The best shape of cluster for the t–Jz model on the triangular lattice at n = 5/6

Spin-½ electrons move on an infinite two-dimensional lattice, and the operators c are projected so that no site is doubly occupied. The bond vectors, in the lattice basis, are (1,0), (0,1), (1,1). Each site has six bonds.

  H = Σ_bonds [−t T_ij + Jz(Sᶻ_i Sᶻ_j − (1/4) n_i n_j)],

with T_ij = Σ_σ (c†_iσ c_jσ + h.c.), n_i = n_i↑ + n_i↓ and S_i the spin at i. Here t = 1 and Jz = 1. There are n = 5/6 electrons per site, with any magnetization, and e is the ground-state energy per site.

Which of these clusters of seven sites gives the highest lower bound on e? Sites are named by position, so 10 is the site at (1,0).
  (a) 00 01 02 10 21 22 31
  (b) 01 02 10 11 22 23 32
  (c) 01 02 10 11 13 22 23
  (d) 00 01 02 10 12 20 21
  (e) 00 01 10 11 22 23 33
  (f) 00 01 02 10 11 13 21
  (g) 00 01 02 10 11 12 21
  (h) 00 01 02 10 11 12 22
  (i) 00 01 10 11 12 21 22

Bounds are rounded outwards (lower ones down, upper ones up). Gaps come from the printed numbers.

Averaging a ground state over the lattice's symmetries keeps its energy and gives equivalent terms equal means. So if a cluster operator h has the same total coefficient, for each type of term, as one cell of H − μ Σ n_i, then e − (5/6)μ = ⟨h⟩, which is at least the lowest level λ of h over all sectors of particle number and Sᶻ. Each bound has its own best μ, and a cluster's means refer to a mixture of the lowest states of h with the right density. A cell has three bonds, so with the sites numbered as listed, equal weights are:
cluster | bonds | shape | weight of a bond | of a site
(a) | 12 14 23 45 56 57 | tree | 1/2 | 1/7
(b) | 12 14 34 45 56 57 | tree | 1/2 | 1/7
(c) | 12 14 25 34 46 57 67 | 6-ring, one dangling site | 3/7 | 1/7
(d) | 12 14 23 25 35 46 47 67 | two triangles | 3/8 | 1/7
(e) | 12 13 14 24 34 45 56 57 67 | three triangles | 1/3 | 1/7
(f) | 12 14 15 23 25 36 45 47 57 | three triangles, two dangling sites | 1/3 | 1/7
(g) | 12 14 15 23 25 26 36 45 47 56 57 | five triangles | 3/11 | 1/7
(h) | 12 14 15 23 25 26 36 45 56 57 67 | five triangles | 3/11 | 1/7
(i) | 12 13 14 24 25 34 36 45 46 47 57 67 | six triangles | 1/4 | 1/7

Upper bounds come from trial states. Uncorrelated sites, filled at random, have energy −25/48. A Fermi sea with one fixed spin direction on each site in a tripled cell (a net spin of 0.08 per site, densities that differ by up to 0.25 on equivalent sites) gives e ≤ −1.1143. Separate strips holding 5/6 of the bonds, in matrix-product states of bond dimension 50, give e ≤ −1.2070. A gap is the distance from a lower bound to −1.2070, relative to the energy −25/48 + 1.2070 ≈ 0.6862 gained over the uncorrelated sites.

Each bound is at its best μ. N lists the particle numbers in one optimal mixture, with uncertified probabilities.
cluster | equal weights | optimized weights | gap | N | seconds
(a) | −1.9657 | −1.8549 | 94% | 5 (0.17), 6 (0.83) | 0.9
(b) | −1.9091 | −1.8192 | 89% | 5 (0.357), 6 (0.447), 7 (0.194), others (0.002) | 0.6
(c) | −1.8724 | −1.8264 | 90% | 5 (0.47), 6 (0.23), 7 (0.30) | 0.4
(d) | −1.7614 | −1.7017 | 72% | 5 (0.17), 6 (0.83) | 0.7
(e) | −1.7066 | −1.5915 | 56% | 5 (0.17), 6 (0.83) | 2
(f) | −1.7233 | −1.5664 | 52% | 5 (0.17), 6 (0.83) | 2
(g) | −1.5760 | −1.5021 | 43% | 5 (0.17), 6 (0.82), 7 (0.01) | 1
(h) | −1.5818 | −1.5043 | 43% | 5 (0.17), 6 (0.83) | 1
(i) | −1.5733 | −1.4759 | 39% | 5 (0.17), 6 (0.83) | 0.3

Cluster (i) is best either way. Reweighting helps (f) most, by 0.1569.

The weights of (a), at μ = 2, round to
  h = −0.07 T_12 − 0.32 T_14 − 0.03 T_23 − 1.04 T_45 − 1.54(T_56 + T_57)/2 + 0.01 Sᶻ_1 Sᶻ_2 − 0.01 Sᶻ_1 Sᶻ_4 + 0.81 Sᶻ_4 Sᶻ_5 + 2.19(Sᶻ_5 Sᶻ_6 + Sᶻ_5 Sᶻ_7)/2 − 0.1 n_1 n_2 − 0.1 n_1 n_4 − 0.06 n_2 n_3 − 0.55 n_4 n_5 + 0.06(n_5 n_6 + n_5 n_7)/2 − 0.14 n_1 + 0.08 n_2 + 0.04 n_3 − 0.3 n_4 − 1.16 n_5 − 0.52(n_6 + n_7)/2.
With 0, 1, 2, … electrons the lowest levels are about 0.00, −2.30, −3.16, −3.46, −3.516, −3.525, −3.527, −3.505. The proved minimum gives e ≥ −3.5270 + 2 × 5/6 ≥ −1.8604. A separate certificate, not shown, has less rounded coefficients, and its own minimum over all particle numbers gives −1.8549.

The weights of (g), at μ = 2.22, round to
  h = −0.34 T_12 − 0.27 T_14 − 0.4 T_15 − 0.18 T_23 − 0.34 T_25 − 0.24 T_26 − 0.2 T_36 − 0.25 T_45 − 0.18 T_47 − 0.33 T_56 − 0.27 T_57 + 0.24 Sᶻ_1 Sᶻ_2 + 0.3 Sᶻ_1 Sᶻ_4 + 0.41 Sᶻ_1 Sᶻ_5 + 0.19 Sᶻ_2 Sᶻ_3 + 0.5 Sᶻ_2 Sᶻ_5 + 0.29 Sᶻ_2 Sᶻ_6 + 0.12 Sᶻ_3 Sᶻ_6 + 0.35 Sᶻ_4 Sᶻ_5 + 0.04 Sᶻ_4 Sᶻ_7 + 0.44 Sᶻ_5 Sᶻ_6 + 0.12 Sᶻ_5 Sᶻ_7 − 0.1 n_1 n_2 − 0.04 n_1 n_4 − 0.45 n_1 n_5 + 0.09 n_2 n_3 + 0.05 n_2 n_5 − 0.17 n_2 n_6 + 0.07 n_3 n_6 − 0.12 n_4 n_5 − 0.14 n_4 n_7 + 0.2 n_5 n_6 − 0.14 n_5 n_7 − 0.07 n_1 − 0.59 n_2 − 0.34 n_3 − 0.15 n_4 − 0.57 n_5 − 0.54 n_6 + 0.04 n_7.
The levels are about 0.00, −1.45, −2.45, −2.93, −3.26, −3.350, −3.355, −3.350. The proved minimum gives e ≥ −3.3546 + 2.22 × 5/6 = −1.5046. A separate certificate with less rounded coefficients gives −1.5021.

For (i), at μ = 1.54, h is the sum over rows of the coefficient times the average of the operators.
operators | equal share | mean at equal shares (uncertified) | optimized coefficient, rounded
T_ij, total −3:
  T_12, T_13, T_25, T_36, T_57, T_67 | 1/2 | 0.19 | −1.23
  T_14, T_24, T_34, T_45, T_46, T_47 | 1/2 | 0.35 | −1.77
Sᶻ_i Sᶻ_j, total 3:
  Sᶻ_1 Sᶻ_2, Sᶻ_1 Sᶻ_3, Sᶻ_2 Sᶻ_5, Sᶻ_3 Sᶻ_6, Sᶻ_5 Sᶻ_7, Sᶻ_6 Sᶻ_7 | 1/2 | −0.17 | 0.82
  Sᶻ_1 Sᶻ_4, Sᶻ_2 Sᶻ_4, Sᶻ_3 Sᶻ_4, Sᶻ_4 Sᶻ_5, Sᶻ_4 Sᶻ_6, Sᶻ_4 Sᶻ_7 | 1/2 | −0.03 | 2.18
n_i n_j, total −0.75:
  n_1 n_2, n_1 n_3, n_2 n_5, n_3 n_6, n_5 n_7, n_6 n_7 | 1/2 | 0.73 | 0.07
  n_1 n_4, n_2 n_4, n_3 n_4, n_4 n_5, n_4 n_6, n_4 n_7 | 1/2 | 0.55 | −0.82
n_i, total −1.54:
  n_1, n_2, n_3, n_5, n_6, n_7 | 6/7 | 0.86 | −1.29
  n_4 | 1/7 | 0.67 | −0.25
The levels are about 0.00, −1.18, −2.04, −2.38, −2.71, −2.759, −2.760, −2.63. The proved minimum gives e ≥ −2.7598 + 1.54 × 5/6 ≥ −1.4765. A separate certificate with less rounded coefficients gives −1.4759. Equal weights let ⟨n_1⟩ exceed ⟨n_4⟩ by 0.19, and the optimum brings both to about 0.83.

The gap 0.2689 of (i) splits among the terms of H by the difference of their uncertified means:
term | coefficient per site | mean in the bound | in the best trial state | part of the gap
T_ij | −3 | 0.2533 | 0.1757 | 0.233
Sᶻ_i Sᶻ_j | 3 | −0.0704 | −0.0560 | 0.043
n_i n_j | −0.75 | 0.6731 | 0.6823 | −0.007

Two shapes can share H, each adding its own λ. Pairing (i) with (a), (b), (c), (d), (e), (f), (g) or (h) gains nothing at this precision.

Result: −1.4759 ≤ e ≤ −1.2070, a gap of 39%. The lower bound comes from the separate certificate for cluster (i). The best mean-field energy found, −1.1143, is too high by 0.0927 to 0.3616.

With Jz tripled, the optimized bounds become (a) −3.8761, (b) −3.8465, (c) −3.8609, (d) −3.1917, (e) −3.0581, (f) −3.0237, (g) −2.9577, (h) −2.9572 and (i) −2.9328, so the lead is unchanged.